Lower bounds from smaller clusters, for charges (+2, +2, −1, −2) of masses (10, 10, 1, 1)

Four point charges move in continuous three-dimensional space, with H = Σ pᵢ²/2mᵢ + Σᵢ<ⱼ qᵢqⱼ/rᵢⱼ and ħ = 1. Particles 1 to 4 have charges +2, +2, −1, −2 and masses 10, 10, 1, 1. E is the bottom of the spectrum, at zero total momentum, with identical particles symmetric in space. Labels such as 13 name groups of particles. Bound E by splitting H.

Bounds are rounded outwards (lower ones down, upper ones up). Gaps, and percentages of them, come from the printed numbers.

If H is split into pieces, E is at least the sum of their ground energies. An attraction −g/r with kinetic energy νk²/2, where the momentum k is conjugate to the separation, has the ground energy −g²/(2ν). An isolated pair has ν = 1/mᵢ + 1/mⱼ:
attracting pairs | g | ν | energy alone
13, 23 | 2 | 1.1 | −20/11
14, 24 | 4 | 1.1 | −80/11

Drop the repulsions (12, 34) and divide each particle's kinetic energy equally among its attractions. Rounded down, the pairs get ν₁₃ = ν₁₄ = ν₂₃ = ν₂₄ = 0.55, so E ≥ −½[2 × 4/0.55 + 2 × 16/0.55] ≥ −36.364. Better, particle 1 gives all to 14; 2 gives all to 24; 3 gives 0.5 to 13 and 0.5 to 23; 4 gives 0.5 to 14 and 0.5 to 24. Then ν₁₃ = ν₂₃ = 0.5; ν₁₄ = ν₂₄ = 0.6, and E ≥ −½[2 × 4/0.5 + 2 × 16/0.6] ≥ −34.667.

At zero total momentum p₁ can be eliminated, and any combination Σcₙpₙ with cⱼ − cᵢ = 1 (and c₁ = 0) is conjugate to the separation of i and j. A semidefinite program picks
k₁₃ = 0.14p₂ + p₃ + 0.08p₄, ν₁₃ = 0.602
k₁₄ = 0.34p₂ + 0.2p₃ + p₄, ν₁₄ = 0.761
k₂₃ = −0.14p₂ + 0.86p₃ − 0.06p₄, ν₂₃ = 0.602
k₂₄ = −0.34p₂ − 0.14p₃ + 0.66p₄, ν₂₄ = 0.761
To three decimals, Σνk² is 0.2p₂² + 1.093p₃² + 1.099p₄² + 0.2p₂·p₃ + 0.2p₂·p₄ + 0.198p₃·p₄, and twice the kinetic energy is 0.2p₂² + 1.1p₃² + 1.1p₄² + 0.2p₂·p₃ + 0.2p₂·p₄ + 0.2p₃·p₄. Unrounded, the latter minus the former is positive semidefinite. So E ≥ −½[2 × 4/0.602 + 2 × 16/0.761] ≥ −27.670.

A triple can also keep part of a repulsion. Each takes a positive part of the kinetic form, which fixes its three ν (rounded here, with their shares of the isolated values; the rest of each is spent in triples that lack that pair). Its energy is at least inf (hφ)/φ for its Hamiltonian h and any φ > 0 (Barta). Here log φ is a polynomial of 255 terms in compactified distances, and Bernstein expansions verify the infimum. With optimized shares:
134 (and likewise 234): potential −1.1/r₁₃ − 0.76/r₁₄ + 1/r₃₄, with ν₁₃ = 0.3704 (34%), ν₁₄ = 0.1877 (17%), ν₃₄ = 0.1451 (7.3%). Its pair 13 alone would have −1.633, and the triple is above −1.6456.
123: potential −0.9/r₁₃ − 0.9/r₂₃ + 0.44/r₁₂, with ν₁₃ = 0.5733 (52%), ν₂₃ = 0.5733 (52%), ν₁₂ = 0.0025 (1.3%). Its pair 13 alone would have −0.7064, and the triple is above −1.3281.
124: potential −3.24/r₁₄ − 3.24/r₂₄ + 3.56/r₁₂, with ν₁₄ = 0.8846 (80%), ν₂₄ = 0.8846 (80%), ν₁₂ = 0.0289 (14%). Its pair 14 alone would have −5.934, and the triple is above −6.3753.
So E ≥ −2 × 1.6456 − 1.3281 − 6.3753 ≥ −10.995.

From above, 200 correlated Gaussians give E ≤ −9.886, in ball arithmetic. Relative to that energy:
pieces | E ≥ | gap | seconds
pairs, equal shares | −36.364 | 268% | –
pairs, tuned shares | −34.667 | 251% | –
pairs, mixed momenta | −27.670 | 180% | 0.02
triples | −10.995 | 11% | 90
Thus −10.995 ≤ E ≤ −9.886, from the row for triples. Triples close 94% of the gap that pairs leave.

The rest is uncertified. The triples' own trial energies add up to −10.932, so up to about 5.7% of their gap comes from bounding them, and the rest from the splitting. With the repulsions dropped, the best triples would give about −26.4. In the Gaussian state the repulsion is 6.20 (12) and 2.58 (34), or 49% of the pairs' gap of 17.784. Each triple's mean in that state exceeds its bound. The last column is the loss, relative to |E|, of the best splitting without that triple and its copies.
triple | mean | excess, over all copies | loss without it
134 (×2) | −1.2426 | 0.8060 | 23%
123 | −1.1976 | 0.1305 | 3.2%
124 | −6.2034 | 0.1719 | 104%

The relaxations' optimal ⟨1/r⟩, beside the Gaussian state's:
pairs | coupling | pairs' optimum | triples' optimum | Gaussians
12 | +4 | dropped | 1.4 | 1.55
13, 23 | −2 | 3.32 | 1.8 | 1.58
14, 24 | −4 | 5.26 | 2.7 | 2.78
34 | +2 | dropped | 0.83 | 1.29